Hydrogen in a hard sphere with a trigonal field and a magnetic field

In atomic units and without spin, H = ½(p + A)² − 1/r + 0.002(x³ − 3xy²), with A = 0.1(−y, x, 0), in the continuum ball r < 6, with ψ = 0 at its wall. Enclose E, the lowest level with L_z ≡ 0 mod 3 and odd parity in z. Levels are counted within that sector.

Bounds are rounded outwards (lower ones and floors down, upper ones up). Gaps come from the printed numbers.

Split off U = 0.002(x³ − 3xy²) + 0.005(x² + y²), which is at least −0.432 in the ball. The rest, including 0.1L_z, separates, and local energies bound its first levels:
level | orbital (m) | at least | with U = −0.432
1 | 2p (0) | −0.0556 | −0.4876
2 | 5g (−3) | 0.3875 | −0.0445
3 | 4f (0) | 0.4215 | −0.0105
4 | 3p (0) | 0.4215 | −0.0105
5 | 6h (0) | 0.9829 | 0.5509

Try f = r(6 − r)Y(1, 0), where Y(ℓ, m) are normalized spherical harmonics with Condon–Shortley signs.
  (x³ − 3xy²)Y(1, 0) = r³[−(2√105/105)Y(4, 3) + (2√105/105)Y(4, −3)], and ⟨r³⟩ = 63.
  (x² + y²)Y(1, 0) = r²[(2/5)Y(1, 0) − (2√21/35)Y(3, 0)], and ⟨r²⟩ = 15.
With ⟨½p²⟩ = 7/24 and ⟨1/r⟩ = 7/24, E ≤ 7/24 − 7/24 + 0.03 ≤ 0.0300, and the variance is 0.05062. Temple's bound E ≥ ⟨H⟩ − variance/(ρ − ⟨H⟩) needs a floor ρ under level 2 but above ⟨H⟩, and −0.0445 is too low.

To raise it, replace U by sU − 0.432(1 − s), so that every level rises with s. A floor ρ for one level then stays valid at larger s. There, each negative root of (H − ρ)v = μ(H − ρ)²v in a basis gives a floor ρ + 1/μ for one of the levels below (Lehmann). With 190 polynomials, and each s chosen beforehand from their Ritz values:
s | floor used | new floors, from level 1 | seconds, given the matrices
1 | 0.5509 for level 5 | −0.0364, 0.4133, 0.4364, 0.5010 | 0.01
With ρ = 0.4133 as the floor for level 2, the single function f gives about 0.03000 − 0.05062/0.3833, so E ≥ −0.11. Two orthogonal functions, each normalized, do better:
function | row of H | row of H² | coefficient
r(6 − r)Y(1, 0) | 0.0300, 0.1861 | 0.05152, 0.18967 | 5
r(6 − r)(r − 15/4)Y(1, 0) | 0.1861, 0.5618 | 0.18967, 0.83597 | −1
That mixture has ⟨H⟩ ≈ −0.5492/26 ≈ −0.0211, ⟨H²⟩ ≈ 0.22727/26 ≈ 0.00874 and variance 0.00829, so −0.041 ≤ E ≤ −0.021.

Lehmann's lower bound is Temple's for the best mixture. Here it and Ritz's upper bound use polynomials in r, x, y and z that vanish at the wall, and Δ ≈ 0.450 is the distance to level 2.
degree | functions | Lehmann from 0.4133 | Ritz | gap/Δ | seconds, given the matrices
2 | 1 | −0.11 | 0.04 | 0.33 | 0.003
3 | 2 | −0.041 | −0.028 | 0.029 | 0.003
4 | 4 | −0.0379 | −0.0349 | 0.0067 | 0.003
5 | 8 | −0.03656 | −0.03600 | 0.0012 | 0.003
6 | 13 | −0.036326 | −0.036293 | 7.3e-5 | 0.004
8 | 30 | −0.0363085 | −0.0363056 | 6.4e-6 | 0.004
10 | 57 | −0.036307316 | −0.036307264 | 1.2e-7 | 0.005
The first floor, −0.0445, is below E itself.

The best function has ⟨x³ − 3xy²⟩ ≈ −1.01 (f has 0) and ⟨x² + y²⟩ ≈ 3.95 (f has 6.00), and its largest weights are 0.9975 on Y(1, 0), 0.0014 on Y(4, −3), 7.6e-4 on Y(3, 0), 2.9e-4 on Y(4, 3) and 3.6e-6 on Y(7, −6) (uncertified).

Scaling the applied fields:
factor | steps in s | level 2's floor before | after | lower | upper
0.1 | 0 | 0.3783 | 0.3783 | −0.055356 | −0.055355
0.3 | 1 | 0.2919 | 0.4228 | −0.053763 | −0.053762
0.7 | 1 | 0.1191 | 0.4288 | −0.045944 | −0.045943
1 | 1 | −0.0445 | 0.4133 | −0.036308 | −0.036307
1.3 | 5 | −0.2641 | 0.3742 | −0.023813 | −0.023811